# Selected configuration interaction with a rigorous bound on everything left out: 6 electrons in 5 orbitals of the cation C=C([CH2+])O

The cation C₃H₅O⁺ (SMILES C=C([CH2+])O, with its heavy atoms numbered from the left). Bond lengths in Å: C1–C2 1.40; C2–O 1.31. We keep 6 electrons in 5 localized RHF/6-31G orbitals, and freeze the other 24. Filled in the mean field: 1 = σ(C2–O), 2 = σ(C1–C2), 3 = p(O). Empty: 4 = σ*(C2–O), 5 = σ*(C1–C2). The exchange integrals (pq|pq) listed below are rounded up, to keep the repulsion positive.

H = Σ h_pq E_pq + ½ Σ (pq|rs) (E_pq E_rs − δ_qr E_ps), where E_pq = a†_p↑ a_q↑ + a†_p↓ a_q↓. It is defined by these rounded integrals, in units of 5 millihartree, with h_pq = h_qp and (pq|rs) = (qp|rs) = (rs|pq). Any others are zero.
h11 = −829, h22 = −650, h33 = −653, h44 = −562, h55 = −420, h12 = −23, h14 = 41, h24 = −20, h25 = 55, h45 = 20
(11|11) = 168, (11|22) = 80, (11|33) = 127, (11|44) = 148, (11|55) = 84, (22|22) = 149, (22|33) = 58, (22|44) = 88, (22|55) = 134, (33|33) = 147, (33|44) = 116, (33|55) = 60, (44|44) = 143, (44|55) = 92, (55|55) = 131
(12|12) = 3, (13|13) = 12, (14|14) = 38, (15|15) = 4, (24|24) = 5, (25|25) = 31, (34|34) = 6, (45|45) = 6
(11|12) = 1, (11|14) = −17, (11|15) = 3, (11|24) = 7, (11|25) = −19, (11|45) = −1, (22|12) = 1, (22|14) = 18, (22|15) = −5, (22|24) = −3, (22|25) = −1, (22|45) = −2, (33|14) = −32, (33|15) = 2, (33|24) = 6, (33|25) = −9, (33|45) = −2, (44|12) = 1, (44|14) = −7, (44|15) = 2, (44|24) = 5, (44|25) = −22, (44|45) = 1, (55|12) = 1, (55|14) = 19, (55|15) = −3, (55|24) = −3, (55|25) = −3
(12|14) = 3, (12|15) = −2, (12|24) = 2, (12|25) = −2, (12|45) = −3, (13|34) = −6, (14|15) = −1, (14|24) = −2, (14|25) = −7, (14|45) = 2, (15|24) = −2, (15|25) = −1, (15|45) = 4, (24|25) = −2, (24|45) = −4, (25|45) = −3

Proved bounds are rounded outwards, and the gaps between them come from the printed numbers. Means, estimates and other approximate numbers below are rounded one at a time, so a list of them can miss its exact total in the last digit, and one that shows as zero may just be small.

Let E be the lowest energy of 6 electrons with total spin 0. Diagonalizing H among a few configurations gives an upper bound, and second-order perturbation theory estimates what the others add. The aim is to turn that estimate into a lower bound, without using any matrix element between two of the others. Write n1 = E_11, T12 = E_12 + E_21 and so on.

## A cheap bound that depends only on the occupations

Let δn = n − (2, 2, 2, 0, 0), and let X_pq be δn_p for p = q and T_pq for p < q. Let W = ½ Σ (pq|rs) X_pq X_rs, summed over p ≤ q and r ≤ s. Then H − W is a one-electron operator, which is h plus the mean field's Hartree potential, less its Hartree energy and the self-interaction ½ Σ (pr|rq) E_pq:
H − W = −2854 − 191.5 δn1 − 170 δn2 − 71.5 δn3 + 43 δn4 + 50 δn5 − 18.5 T12 − 9 T14 − T24 + 2 T25 + 11 T45
Completing the square on each T in W leaves a screened repulsion between the δn alone. Rounded, with its diagonal lowered until an exact Cholesky factorization shows that W − W′ is a sum of squares, it is
W′ = 66 δn1² + 59 δn2² + 53 δn3² + 59 δn4² + 56 δn5² + 95 δn1 δn2 + 96 δn1 δn3 + 123 δn1 δn4 + 98 δn1 δn5 + 82 δn2 δn3 + 99 δn2 δn4 + 113 δn2 δn5 + 95 δn3 δn4 + 82 δn3 δn5 + 100 δn4 δn5
Squaring a_p ± a_q and its adjoint shows that ±T_pq is at most n_p + n_q, at most 4 − n_p − n_q, and so at most 2. Bound each T in H − W by the first of these if the mean field puts fewer than two electrons in p and q, by the second if it puts more, and otherwise by 2. Then H ≥ M, where
M = −2878 − 173 δn1 − 151.5 δn2 − 71.5 δn3 + 32 δn4 + 39 δn5 + W′

From here on, write the occupations in a row, and measure energies from that of the mean-field determinant 22200, which is −2770. M is −108 there, so it is a poor bound by itself. But it is positive for most occupations, and only one of the 45 ways to occupy the orbitals with this spin has M ≤ 0:
22200: −108

## Completing the square on the coupling

Let P project on some chosen occupations, with all their spin couplings, and Q on the rest. Take an energy L below the M of all the rest, and let D = Q (M − L) Q and C = Q H P. Then
H − L = (D + C)† D⁻¹ (D + C) + Q (H − M) Q + [P (H − L) P − C† D⁻¹ C].
The first two terms are nonnegative, so E ≥ L whenever the small matrix in brackets is. That matrix is second-order perturbation theory, with M in its denominators in place of the true energies. In each round below, the matrix in brackets was checked to be positive in exact arithmetic, and the upper bound, which is the lowest eigenvalue of PHP rounded up, was checked too. We stop if the two bounds differ by less than 1 millihartree plus 12% of the upper bound's size. Start with P as the occupations just listed.

## Round 1

P has one state. The upper bound is 0.00, and the highest L that works is −8.77. The lowest eigenvector x of the matrix in brackets has its main weights of about 1.00 on 22200.
For the main occupations outside P, the table shows the length v of the part of Hx that has them, the mean energy H̄ of that part, and how much it lowers the energy of x in perturbation theory and in the bound. The table has up to ten of them, those for which its last column is largest.

| occupations | v | H̄ | M | v²/(H̄ − L) | v²/(M − L) |
| --- | --- | --- | --- | --- | --- |
| 22020 | 6.00 | 320.0 | 167 | 0.11 | 0.20 |
| 20220 | 5.00 | 592.0 | 335 | 0.04 | 0.07 |
| 20211 | 2.83 | 489.0 | 293 | 0.02 | 0.03 |
| 20202 | 31.00 | 464.0 | 281 | 2.03 | 3.32 |
| 12201 | 1.41 | 287.0 | 128 | 0.01 | 0.01 |
| 11220 | 2.83 | 473.0 | 292.5 | 0.02 | 0.03 |
| 11211 | 12.49 | 530.8 | 289.5 | 0.29 | 0.52 |
| 11202 | 1.41 | 505.0 | 316.5 | 0.00 | 0.01 |
| 02220 | 38.00 | 505.0 | 310 | 2.81 | 4.53 |
| 02202 | 4.00 | 697.0 | 412 | 0.02 | 0.04 |

Summed over everything outside P, with unrounded values, the energy of x is lowered by about 5.35 in perturbation theory and by 8.76 in the bound.
In the table, the difference is largest for 20202 and 02220, so move those into P.

## Round 2

P has three states. The upper bound is −4.88, and the highest L that works is −5.81. The lowest eigenvector x of the matrix in brackets has its main weights of about 0.99 on 22200.

| occupations | v | H̄ | M | v²/(H̄ − L) | v²/(M − L) |
| --- | --- | --- | --- | --- | --- |
| 22020 | 5.08 | 320.0 | 167 | 0.08 | 0.15 |
| 20220 | 4.35 | 592.0 | 335 | 0.03 | 0.06 |
| 20211 | 4.23 | 489.0 | 293 | 0.04 | 0.06 |
| 12201 | 1.81 | 287.0 | 128 | 0.01 | 0.02 |
| 11220 | 4.71 | 473.0 | 292.5 | 0.05 | 0.07 |
| 11211 | 11.20 | 523.3 | 289.5 | 0.24 | 0.42 |
| 11202 | 3.20 | 505.0 | 316.5 | 0.02 | 0.03 |
| 02211 | 2.99 | 562.0 | 346 | 0.02 | 0.03 |
| 02202 | 3.33 | 697.0 | 412 | 0.02 | 0.03 |
| 00222 | 4.85 | 969.0 | 691 | 0.02 | 0.03 |

Summed over everything outside P, with unrounded values, the energy of x is lowered by about 0.52 in perturbation theory and by 0.92 in the bound.
In the table, the difference is largest for 22020 and 11211, so move those into P.

## Round 3

P has six states. The upper bound is −5.20, and the highest L that works is −5.54. The lowest eigenvector x of the matrix in brackets has its main weights of about 0.99 on 22200.

Summed over everything outside P, with unrounded values, the energy of x is lowered by about 0.20 in perturbation theory and by 0.34 in the bound.
The two bounds are now close, so stop here.

## Result

So −2775.54 ≤ E ≤ −2775.20 is proved for this Hamiltonian. The window is 0.34 wide (about 1.7 millihartree), against the 5.2 by which the upper bound lies below the mean-field determinant. Diagonalizing in floating point gives E ≈ −2775.40, which isn't part of the proof.

# The same method for 5 electrons in 4 orbitals of CH₃O···H···SiH₃ with H1 1.19 Å from O and 1.69 Å from Si

The reacting complex CH₃O···H···SiH₃, with H1 1.19 Å from O and 1.69 Å from Si, in a straight line. Its heavy atoms lie in the xy plane. We keep 5 electrons in 4 localized ROHF/cc-pVDZ orbitals of the doublet, and freeze the other 30. Filled in the mean field: 1 = σ(O–H1–Si), 2 = pz(O). Half filled: 3 = p(O) + sp(Si). Empty: 4 = σ*(O–H1–Si). The exchange integrals (pq|pq) listed below are rounded up, to keep the repulsion positive.

H = Σ h_pq E_pq + ½ Σ (pq|rs) (E_pq E_rs − δ_qr E_ps), where E_pq = a†_p↑ a_q↑ + a†_p↓ a_q↓. It is defined by these rounded integrals, in units of 10 millihartree, with h_pq = h_qp and (pq|rs) = (qp|rs) = (rs|pq). Any others are zero.
h11 = −266, h22 = −264, h33 = −192, h44 = −160, h13 = 45, h14 = −2, h34 = 47
(11|11) = 60, (11|22) = 51, (11|33) = 44, (11|44) = 54, (22|22) = 76, (22|33) = 41, (22|44) = 42, (33|33) = 40, (33|44) = 42, (44|44) = 53
(12|12) = 3, (13|13) = 14, (14|14) = 13, (23|23) = 2, (24|24) = 2, (34|34) = 9
(11|13) = −8, (11|14) = −6, (11|34) = −11, (22|13) = −18, (22|14) = 7, (22|34) = −16, (33|13) = −3, (33|34) = −5, (44|13) = −2, (44|14) = −9, (44|34) = −7
(12|23) = −2, (12|24) = 1, (13|14) = −6, (13|34) = 8, (14|34) = −1, (23|24) = −1

Let E be the lowest energy of 5 electrons with total spin 1/2.

## A cheap bound that depends only on the occupations

Let δn = n − (2, 2, 1, 0), and let X_pq be δn_p for p = q and T_pq for p < q. Let W = ½ Σ (pq|rs) X_pq X_rs, summed over p ≤ q and r ≤ s. Then H − W is a one-electron operator, which is h plus the mean field's Hartree potential, less its Hartree energy and the self-interaction ½ Σ (pr|rq) E_pq:
H − W = −791.5 − 45 δn1 − 10.5 δn2 − 14.5 δn3 + 35.5 δn4 − 3 T13 + 3 T14 − 2.5 T34
Completing the square on each T in W leaves a screened repulsion between the δn alone. Rounded, with its diagonal lowered until an exact Cholesky factorization shows that W − W′ is a sum of squares, it is
W′ = 20.5 δn1² + 22 δn2² + 18 δn3² + 19.5 δn4² + 34 δn1 δn2 + 38 δn1 δn3 + 40 δn1 δn4 + 33 δn2 δn3 + 34 δn2 δn4 + 38 δn3 δn4
Squaring a_p ± a_q and its adjoint shows that ±T_pq is at most n_p + n_q, at most 4 − n_p − n_q, and so at most 2. Bound each T in H − W by the first of these if the mean field puts fewer than two electrons in p and q, by the second if it puts more, and otherwise by 2. Then H ≥ M, where
M = −803 − 42 δn1 − 10.5 δn2 − 14 δn3 + 33 δn4 + W′

From here on, write the occupations in a row, and measure energies from that of the mean-field determinant 2210, which is −764. M is −39 there, so it is a poor bound by itself. But it is positive for most occupations, and only three of the 16 ways to occupy the orbitals with this spin have M ≤ 0:
2210: −39, 2120: −35.5, 1220: −10.5

## Completing the square on the coupling

In each round below, the matrix in brackets was checked to be positive in exact arithmetic, and the upper bound, which is the lowest eigenvalue of PHP rounded up, was checked too. Start with P as the occupations just listed.

## Round 1

P has three states. The upper bound is 0.00, and the highest L that works is −7.15. The lowest eigenvector x of the matrix in brackets has its main weights of about 1.00 on 2120.
So L is now limited by a state that is unlike the mean field. What lowers it most is its coupling to 2111, whose M is 19.15 above L.

| occupations | v | H̄ | M | v²/(H̄ − L) | v²/(M − L) |
| --- | --- | --- | --- | --- | --- |
| 2111 | 14.90 | 75.9 | 12 | 2.67 | 11.59 |
| 2102 | 9.00 | 132.0 | 58.5 | 0.58 | 1.23 |
| 1121 | 13.49 | 116.5 | 39.5 | 1.47 | 3.90 |
| 1112 | 1.41 | 174.5 | 86 | 0.01 | 0.02 |
| 0122 | 13.00 | 201.0 | 114.5 | 0.81 | 1.39 |

Summed over everything outside P, with unrounded values, the energy of x is lowered by about 5.55 in perturbation theory and by 18.14 in the bound.
In the table, the difference is largest for 2111 and 1121, so move those into P.

## Round 2

P has seven states. The upper bound is 0.00, and the highest L that works is −4.53. The lowest eigenvector x of the matrix in brackets has its main weights of about 1.00 on 2210.

| occupations | v | H̄ | M | v²/(H̄ − L) | v²/(M − L) |
| --- | --- | --- | --- | --- | --- |
| 2201 | 0.30 | 55.0 | 7.5 | 0.00 | 0.01 |
| 2021 | 1.04 | 106.0 | 30.5 | 0.01 | 0.03 |
| 2012 | 2.00 | 172.0 | 78 | 0.02 | 0.05 |
| 1211 | 10.15 | 92.5 | 36 | 1.06 | 2.54 |
| 1202 | 0.66 | 137.0 | 81.5 | 0.00 | 0.01 |
| 1022 | 0.08 | 206.0 | 104.5 | 0.00 | 0.00 |
| 0221 | 5.88 | 125.0 | 65.5 | 0.27 | 0.49 |
| 0212 | 12.95 | 172.0 | 111 | 0.95 | 1.45 |

Summed over everything outside P, with unrounded values, the energy of x is lowered by about 2.32 in perturbation theory and by 4.58 in the bound.
In the table, the difference is largest for 1211 and 0212, so move those into P.

## Round 3

P has ten states. The upper bound is −2.19, and the highest L that works is −2.71. The lowest eigenvector x of the matrix in brackets has its main weights of about 0.98 on 2210.

| occupations | v | H̄ | M | v²/(H̄ − L) | v²/(M − L) |
| --- | --- | --- | --- | --- | --- |
| 2201 | 0.61 | 55.0 | 7.5 | 0.01 | 0.04 |
| 2021 | 0.77 | 106.0 | 30.5 | 0.01 | 0.02 |
| 2012 | 1.77 | 172.0 | 78 | 0.02 | 0.04 |
| 1202 | 0.28 | 137.0 | 81.5 | 0.00 | 0.00 |
| 1022 | 0.02 | 206.0 | 104.5 | 0.00 | 0.00 |
| 0221 | 5.49 | 125.0 | 65.5 | 0.24 | 0.44 |

Summed over everything outside P, with unrounded values, the energy of x is lowered by about 0.27 in perturbation theory and by 0.54 in the bound.
In the table, the difference is largest for 0221, so move that into P.

## Round 4

P has eleven states. The upper bound is −2.41, and the highest L that works is −2.65. The lowest eigenvector x of the matrix in brackets has its main weights of about 0.98 on 2210.

Summed over everything outside P, with unrounded values, the energy of x is lowered by about 0.08 in perturbation theory and by 0.33 in the bound.
The two bounds are now close, so stop here.

## Result

So −766.65 ≤ E ≤ −766.41 is proved for this Hamiltonian. The window is 0.24 wide (about 2.4 millihartree), against the 2.41 by which the upper bound lies below the mean-field determinant. Diagonalizing in floating point gives E ≈ −766.47, which isn't part of the proof.

# The same method for 5 electrons in 4 orbitals of CH₃O···H···SiH₃ with H1 1.36 Å from O and 1.58 Å from Si

The reacting complex CH₃O···H···SiH₃, with H1 1.36 Å from O and 1.58 Å from Si, in a straight line. Its heavy atoms lie in the xy plane. We keep 5 electrons in 4 localized ROHF/cc-pVDZ orbitals of the doublet, and freeze the other 30. Filled in the mean field: 1 = σ(O–H1–Si), 2 = pz(O). Half filled: 3 = p(O) + sp(Si). Empty: 4 = σ*(H1–Si). The exchange integrals (pq|pq) listed below are rounded up, to keep the repulsion positive.

H = Σ h_pq E_pq + ½ Σ (pq|rs) (E_pq E_rs − δ_qr E_ps), where E_pq = a†_p↑ a_q↑ + a†_p↓ a_q↓. It is defined by these rounded integrals, in units of 5 millihartree, with h_pq = h_qp and (pq|rs) = (qp|rs) = (rs|pq). Any others are zero.
h11 = −432, h22 = −514, h33 = −477, h44 = −269, h13 = 74, h14 = −44, h34 = −54
(11|11) = 108, (11|22) = 68, (11|33) = 77, (11|44) = 98, (22|22) = 154, (22|33) = 124, (22|44) = 63, (33|33) = 124, (33|44) = 71, (44|44) = 97
(12|12) = 2, (13|13) = 18, (14|14) = 23, (23|23) = 7, (24|24) = 2, (34|34) = 10
(11|13) = 7, (11|14) = 21, (11|34) = 3, (22|13) = −29, (22|14) = 5, (22|34) = 25, (33|13) = −25, (33|14) = 6, (33|34) = 23, (44|13) = 6, (44|14) = 20, (44|34) = 2
(12|23) = −3, (12|24) = −1, (13|34) = −11, (14|34) = 4, (23|24) = 2

Let E be the lowest energy of 5 electrons with total spin 1/2.

## A cheap bound that depends only on the occupations

Let δn = n − (2, 2, 1, 0), and let X_pq be δn_p for p = q and T_pq for p < q. Let W = ½ Σ (pq|rs) X_pq X_rs, summed over p ≤ q and r ≤ s. Then H − W is a one-electron operator, which is h plus the mean field's Hartree potential, less its Hartree energy and the self-interaction ½ Σ (pr|rq) E_pq:
H − W = −1504.5 − 78.5 δn1 − 28.5 δn2 − 30.5 δn3 + 58 δn4 + 13.5 T13 − 0.5 T14 + 11.5 T34
Completing the square on each T in W leaves a screened repulsion between the δn alone. Rounded, with its diagonal lowered until an exact Cholesky factorization shows that W − W′ is a sum of squares, it is
W′ = 40 δn1² + 44.5 δn2² + 34.5 δn3² + 37.5 δn4² + 66 δn1 δn2 + 72 δn1 δn3 + 74 δn1 δn4 + 66 δn2 δn3 + 63 δn2 δn4 + 68 δn3 δn4
Squaring a_p ± a_q and its adjoint shows that ±T_pq is at most n_p + n_q, at most 4 − n_p − n_q, and so at most 2. Bound each T in H − W by the first of these if the mean field puts fewer than two electrons in p and q, by the second if it puts more, and otherwise by 2. Then H ≥ M, where
M = −1530.5 − 65 δn1 − 28.5 δn2 − 28.5 δn3 + 46.5 δn4 + W′

From here on, write the occupations in a row, and measure energies from that of the mean-field determinant 2210, which is −1462. M is −68.5 there, so it is a poor bound by itself. But it is positive for most occupations, and only three of the 16 ways to occupy the orbitals with this spin have M ≤ 0:
2210: −68.5, 2120: −55.5, 1220: −29.5

## Completing the square on the coupling

In each round below, the matrix in brackets was checked to be positive in exact arithmetic, and the upper bound, which is the lowest eigenvalue of PHP rounded up, was checked too. Start with P as the occupations just listed.

## Round 1

P has three states. The upper bound is −0.01, and the highest L that works is −7.28. The lowest eigenvector x of the matrix in brackets has its main weights of about 0.99 on 2210.

| occupations | v | H̄ | M | v²/(H̄ − L) | v²/(M − L) |
| --- | --- | --- | --- | --- | --- |
| 2201 | 1.15 | 128.0 | 10.5 | 0.01 | 0.07 |
| 2021 | 1.88 | 184.0 | 66.5 | 0.02 | 0.05 |
| 2012 | 1.99 | 402.0 | 157.5 | 0.01 | 0.02 |
| 1211 | 16.11 | 144.5 | 46.5 | 1.71 | 4.83 |
| 1202 | 2.93 | 270.0 | 130.5 | 0.03 | 0.06 |
| 1022 | 0.21 | 332.0 | 184.5 | 0.00 | 0.00 |
| 0221 | 1.04 | 227.0 | 87.5 | 0.00 | 0.01 |
| 0212 | 22.46 | 291.0 | 168.5 | 1.69 | 2.87 |

Summed over everything outside P, with unrounded values, the energy of x is lowered by about 3.47 in perturbation theory and by 7.91 in the bound.
In the table, the difference is largest for 1211 and 0212, so move those into P.

## Round 2

P has six states. The upper bound is −3.35, and the highest L that works is −7.95. The lowest eigenvector x of the matrix in brackets has its main weights of about 0.81 on 2210, 0.05 on 1220 and 0.14 on 1211.

| occupations | v | H̄ | M | v²/(H̄ − L) | v²/(M − L) |
| --- | --- | --- | --- | --- | --- |
| 2201 | 17.74 | 128.0 | 10.5 | 2.31 | 17.06 |
| 2021 | 0.11 | 184.0 | 66.5 | 0.00 | 0.00 |
| 2012 | 1.55 | 402.0 | 157.5 | 0.01 | 0.01 |
| 1202 | 3.20 | 270.0 | 130.5 | 0.04 | 0.07 |
| 1022 | 1.01 | 332.0 | 184.5 | 0.00 | 0.01 |
| 0221 | 2.27 | 227.0 | 87.5 | 0.02 | 0.05 |

Summed over everything outside P, with unrounded values, the energy of x is lowered by about 2.38 in perturbation theory and by 17.20 in the bound.
In the table, the difference is largest for 2201, so move that into P.

## Round 3

P has seven states. The upper bound is −3.51, and the highest L that works is −3.80. The lowest eigenvector x of the matrix in brackets has its main weights of about 0.98 on 2210.

Summed over everything outside P, with unrounded values, the energy of x is lowered by about 0.13 in perturbation theory and by 0.29 in the bound.
The two bounds are now close, so stop here.

## Result

So −1465.80 ≤ E ≤ −1465.51 is proved for this Hamiltonian. The window is 0.29 wide (about 1.4 millihartree), against the 3.51 by which the upper bound lies below the mean-field determinant. Diagonalizing in floating point gives E ≈ −1465.65, which isn't part of the proof.

# The same method for 5 electrons in 4 orbitals of CH₃O···H···SiH₃ with H1 2.25 Å from O and 1.47 Å from Si

The reacting complex CH₃O···H···SiH₃, with H1 2.25 Å from O and 1.47 Å from Si, in a straight line. Its heavy atoms lie in the xy plane. We keep 5 electrons in 4 localized ROHF/cc-pVDZ orbitals of the doublet, and freeze the other 30. Filled in the mean field: 1 = σ(H1–Si), 2 = pz(O). Half filled: 3 = p(O). Empty: 4 = σ*(H1–Si). The exchange integrals (pq|pq) listed below are rounded up, to keep the repulsion positive.

H = Σ h_pq E_pq + ½ Σ (pq|rs) (E_pq E_rs − δ_qr E_ps), where E_pq = a†_p↑ a_q↑ + a†_p↓ a_q↓. It is defined by these rounded integrals, in units of 10 millihartree, with h_pq = h_qp and (pq|rs) = (qp|rs) = (rs|pq). Any others are zero.
h11 = −175, h22 = −238, h33 = −237, h44 = −101, h13 = −6, h14 = −20, h34 = 5
(11|11) = 59, (11|22) = 20, (11|33) = 21, (11|44) = 49, (22|22) = 78, (22|33) = 70, (22|44) = 19, (33|33) = 77, (33|44) = 19, (44|44) = 46
(13|13) = 1, (14|14) = 12, (23|23) = 4, (34|34) = 1
(11|13) = −2, (11|14) = 9, (22|13) = 3, (22|14) = 4, (22|34) = −3, (33|13) = 3, (33|14) = 4, (33|34) = −4, (44|13) = −2, (44|14) = 7, (44|34) = 1
(14|34) = −1

Let E be the lowest energy of 5 electrons with total spin 1/2.

## A cheap bound that depends only on the occupations

Let δn = n − (2, 2, 1, 0), and let X_pq be δn_p for p = q and T_pq for p < q. Let W = ½ Σ (pq|rs) X_pq X_rs, summed over p ≤ q and r ≤ s. Then H − W is a one-electron operator, which is h plus the mean field's Hartree potential, less its Hartree energy and the self-interaction ½ Σ (pr|rq) E_pq:
H − W = −684 − 32 δn1 − 13 δn2 − 19.5 δn3 + 24.5 δn4 − T13 + 2 T14 − 3.5 T34
Completing the square on each T in W leaves a screened repulsion between the δn alone. Rounded, with its diagonal lowered until an exact Cholesky factorization shows that W − W′ is a sum of squares, it is
W′ = 23.5 δn1² + 29.5 δn2² + 25.5 δn3² + 17 δn4² + 25 δn1 δn2 + 27 δn1 δn3 + 38 δn1 δn4 + 49 δn2 δn3 + 27 δn2 δn4 + 29 δn3 δn4
Squaring a_p ± a_q and its adjoint shows that ±T_pq is at most n_p + n_q, at most 4 − n_p − n_q, and so at most 2. Bound each T in H − W by the first of these if the mean field puts fewer than two electrons in p and q, by the second if it puts more, and otherwise by 2. Then H ≥ M, where
M = −692.5 − 31 δn1 − 13 δn2 − 22 δn3 + 21 δn4 + W′

From here on, write the occupations in a row, and measure energies from that of the mean-field determinant 2210, which is −669. M is −23.5 there, so it is a poor bound by itself. But it is positive for most occupations, and only two of the 16 ways to occupy the orbitals with this spin have M ≤ 0:
2210: −23.5, 2120: −26.5

## Completing the square on the coupling

In each round below, the matrix in brackets was checked to be positive in exact arithmetic, and the upper bound, which is the lowest eigenvalue of PHP rounded up, was checked too. Start with P as the occupations just listed.

## Round 1

P has two states. The upper bound is 0.00, and the highest L that works is −1.78. The lowest eigenvector x of the matrix in brackets has its main weights of about 1.00 on 2210.

| occupations | v | H̄ | M | v²/(H̄ − L) | v²/(M − L) |
| --- | --- | --- | --- | --- | --- |
| 2201 | 1.00 | 83.0 | 33 | 0.01 | 0.03 |
| 1220 | 1.00 | 52.0 | 7.5 | 0.02 | 0.11 |
| 1211 | 1.41 | 72.0 | 31 | 0.03 | 0.06 |
| 1202 | 1.00 | 142.0 | 81.5 | 0.01 | 0.01 |
| 0212 | 12.00 | 127.0 | 90.5 | 1.12 | 1.56 |

Summed over everything outside P, with unrounded values, the energy of x is lowered by about 1.18 in perturbation theory and by 1.77 in the bound.
In the table, the difference is largest for 1220 and 0212, so move those into P.

## Round 2

P has four states. The upper bound is −1.14, and the highest L that works is −1.29. The lowest eigenvector x of the matrix in brackets has its main weights of about 0.99 on 2210.

Summed over everything outside P, with unrounded values, the energy of x is lowered by about 0.06 in perturbation theory and by 0.14 in the bound.
The two bounds are now close, so stop here.

## Result

So −670.29 ≤ E ≤ −670.14 is proved for this Hamiltonian. The window is 0.15 wide (about 1.5 millihartree), against the 1.14 by which the upper bound lies below the mean-field determinant. Diagonalizing in floating point gives E ≈ −670.21, which isn't part of the proof.